An exciton in one subband of a thick well in a magnetic field

The attraction v is the mean of 1/√(r² + z²) over a Gaussian separation z with standard deviation w = 0.25. In excitonic units the relative motion in the continuum plane has H = −½∇² + V, with V = −v + 0.125r² for equal masses and zero pseudomomentum in a field B = 1. Enclose E, the second level with angular momentum m = 0.

Bounds are rounded outwards (lower ones down, upper ones up), and coefficients so as to lower each tangent and raise the parabola. Gaps and percentages come from the printed numbers.

Near 0, v ≈ 3.192 ln(0.5298/r), and far out v ≈ 1/r − 0.03125/r³. Since V ≥ −1/r, the Coulomb level with one node, n = 3/2, gives E ≥ −1²/(2·1.5²) = −2/9. V is convex in 1/r, so it lies above its tangent at r = 1.4, 0.714 − 1.644/r. Hence E ≥ 0.714 − 1.644²/(2·1.5²) ≥ 0.113. V is concave in r², so it lies below the parabola −0.6747 + 0.1711r² that touches at r = 2.2. Its frequency is ω = √0.3422, so E ≤ −0.6747 + 3ω ≤ 1.0803.

Some values, each from the unrounded v:
r | r·v | V | tangent | parabola
0.06 | 0.423 | −7.05 | −26.7 | −0.674
0.2 | 0.737 | −3.68 | −7.51 | −0.668
0.5 | 0.913 | −1.80 | −2.57 | −0.632
1 | 0.972 | −0.847 | −0.930 | −0.504
2 | 0.992 | 0.00378 | −0.108 | 0.00970
3 | 0.997 | 0.793 | 0.166 | 0.865
5 | 0.999 | 2.93 | 0.385 | 3.60
10 | 1.00 | 12.4 | 0.550 | 16.4

Temple's E ≥ ⟨H⟩ − variance/(ρ − ⟨H⟩) needs a floor ρ under all but two levels of m = 0. The tangent at r = 2, with n = 5/2, gives 1.492 − 2.978²/(2·2.5²) ≥ 0.782. Counting nodes in a staircase below V gives ρ = 1.81.

Lehmann's and Ritz's bounds from (1 + αr)exp(−αr), with a geometric sequence of α chosen afresh in each row. The moments (uncertified) are Ritz's, and the variance is that of the mixture with the highest Temple bound. Gaps are relative to the last ⟨v⟩.
functions | first α | ratio | ⟨r⟩ | ⟨v⟩ | variance | lower | upper | gap/⟨v⟩ | seconds, given the α
2 | 1.4 | 1.2 | 2.11 | 0.797 | 0.15 | 0.61 | 0.76 | 0.19 | 0.05
3 | 1 | 1.2 | 2.07 | 0.786 | 0.11 | 0.645 | 0.730 | 0.11 | 0.04
4 | 2 | 1.2 | 1.96 | 0.805 | 0.032 | 0.687 | 0.710 | 0.029 | 0.06
6 | 2 | 1.2 | 1.99 | 0.790 | 0.018 | 0.6988 | 0.7066 | 0.0099 | 0.07
9 | 2 | 1.2 | 1.98 | 0.790 | 0.0039 | 0.7016 | 0.7039 | 0.0029 | 0.1
13 | 2 | 1.2 | 1.99 | 0.789 | 9.0e-4 | 0.70324 | 0.70353 | 3.7e-4 | 0.1
18 | 2 | 1.2 | 1.99 | 0.789 | 1.7e-4 | 0.703440 | 0.703508 | 8.6e-5 | 0.1

So 0.703440 ≤ E ≤ 0.703508. Half of the variance comes from r < 2.5 with two functions, and from r < 3.2 with 18. Relative to ⟨v⟩, the earlier lower bounds fall short of the best upper one by 117% (Coulomb) and 75% (tangent).

Varying B:
B | tangent | parabola | lower | upper
0.35 | −0.1553 | 0.2687 | 0.02151 | 0.02175
0.7 | −0.023 | 0.6951 | 0.36715 | 0.36748
1 | 0.113 | 1.0803 | 0.70344 | 0.70351
1.4 | 0.314 | 1.608 | 1.18098 | 1.18146
2.8 | 1.102 | 3.515 | 2.97990 | 2.98018